Closed-walk bounds for the Γ-matrix Kitaev model on the line graph of the NbO net, K = (3, 2)

Eight-level systems, each with seven anticommuting Hermitian matrices Γ that square to 1, sit on the infinite line graph of the NbO net (a site on each of its bonds, with two sites joined if those bonds meet). Its 3D cell has six sites (A1 to A6), and A4(−1,−1,−1) is A4 shifted by (−1,−1,−1) cells. Each cell's 18 bonds form two symmetry classes:
class 1, K₁ = 3: A1–A2, A1–A3, A1–A4, A1–A5, A2–A4(−1,−1,−1), A2–A5(0,−1,0), A2–A6(−1,−1,0), A3–A4(−1,0,0), A3–A5(0,0,1), A3–A6(−1,−1,0), A4–A6, A5–A6 (making a connected net)
class 2, K₂ = 2: A1–A6, A1–A6(−1,−1,0), A2–A3, A2–A3(0,−1,−1), A4–A5, A4–A5(1,0,1) (making chains)
A site uses a different Γ for each of its bonds in H = Σ K ΓᵢΓⱼ. Bound the ground-state energy per site, e, without assuming a flux sector.

Bounds are rounded outwards (lower ones down, upper ones up), and any percentage after “over” down. Gaps come from the printed bounds.

Kitaev's mapping turns H into free Majorana fermions with conserved bond signs uᵢⱼ = −uⱼᵢ = ±1. For the best signs, e = −⟨|ε|⟩/2, averaged over the eigenvalues ε of Mᵢⱼ = iKuᵢⱼ. Row sums show |ε| ≤ 16. The moments μₙ = ⟨εⁿ⟩ count closed walks, and odd loops cancel against their reverses. Let w₁, w₂, w₃ be the mean product of iu around these loops, from −1 (π flux) to 1:
w₁: A1–A4–A6–A5, three squares a cell
w₂: A1–A4–A5–A6, six squares a cell
w₃: A1–A2–A5(0,−1,0)–A6(0,−1,0)–A3(1,0,0)–A4, four hexagons a cell
With ΣK² = 44 at A1,
  μ₂ = 44
  μ₄ = 3516 + 324w₁ + 288w₂
  μ₆ = 334136 + 64152w₁ + 57024w₂ + 5832w₃
  μ₈ = 34587568 + 10066032w₁ + 8872704w₂ + 1632960w₃ + 3325536v
where −1 ≤ v ≤ 1 averages the 357 further loops a cell that 8 steps can trace.

Cauchy–Schwarz gives e ≥ −√μ₂/2 ≥ −3.3167. An even polynomial that touches t = |ε| from above at 4 and 9 uses more:
  265680 + 26365t² − 230t⁴ + t⁶ − 158184t = (t − 4)²(t − 9)²(205 + 26t + t²) ≥ 0.
Averaging gives 158184⟨|ε|⟩ ≤ 951196 − 10368w₁ − 9216w₂ + 5832w₃, which is at most 976612, at w₁ = −1, w₂ = −1 and w₃ = 1. So e ≥ −18781/6084 > −3.0870.

For a trial sector, take u = 1 along each bond as listed, but −1 on A2–A4(−1,−1,−1), A2–A6(−1,−1,0), A5–A6, A4–A5, A2(0,0,1)–A4(−1,−1,0), A3(0,0,1)–A6(−1,−1,1), A4(0,0,1)–A6(0,0,1) and A2(0,0,1)–A3(0,0,1), repeated by (1,1,2), (1,0,0) and (0,1,0). Then w₁ = −1, w₂ = −1 and w₃ = 1, and this sector has μ₄ = 2904 and μ₆ = 218792. Hölder's inequality gives e ≤ −√(μ₂³/μ₄)/2 ≤ −2.7080, and polynomials under |ε| of degree 8 and 32 give −2.9510 and −3.0482. An uncertified band sum is −3.0499.

Any even polynomial above |ε| on [0, 16] bounds e from below once every loop is given its worst flux. A linear program picks one of each degree, and Sturm's theorem checks it. The last two columns describe the uncertified optimum, and like the gap they use the loop relations.
degree | loop types | e ≥ | with loop relations | relative gap to −3.0482 | touches at t | w₁, w₂, w₃
2 | 0 | −3.3167 | −3.3167 | 8.8% | 6.6 | –
4 | 2 | −3.2423 | −3.2423 | 6.4% | 6.3, 16.0 | −1, −1
6 | 3 | −3.0866 | −3.0866 | 1.3% | 4.0, 8.8 | −1, −1, 1
8 | 18 | −3.0866 | −3.0825 | 1.1% | 3.9, 8.8, 16.0 | −1, −1, 1
10 | 163 | −3.0866 | −3.0705 | 0.73% | 3.7, 7.9, 9.5 | −1, −0.83, 1
The 1526 loop relations at degree 10 are among the linear inequalities that follow when two loops' signs fix that of a third.

The best lower bound is the table's entry for degree 10 with loop relations, from a separate polynomial that isn't printed. So −3.0705 ≤ e ≤ −3.0482. At degree 10 with the loop relations, w₁ ≥ −0.6 would force e ≥ −3.0479, so over 80% of those squares have π flux; and w₂ ≥ 0.11 would force e ≥ −3.0478, so over 44% of those squares have π flux; and w₃ ≤ 0 would force e ≥ −3.0481, so over 50% of those hexagons have zero flux. The 0.0223 between the bounds is too wide for this energy argument to fix the sign of w₂.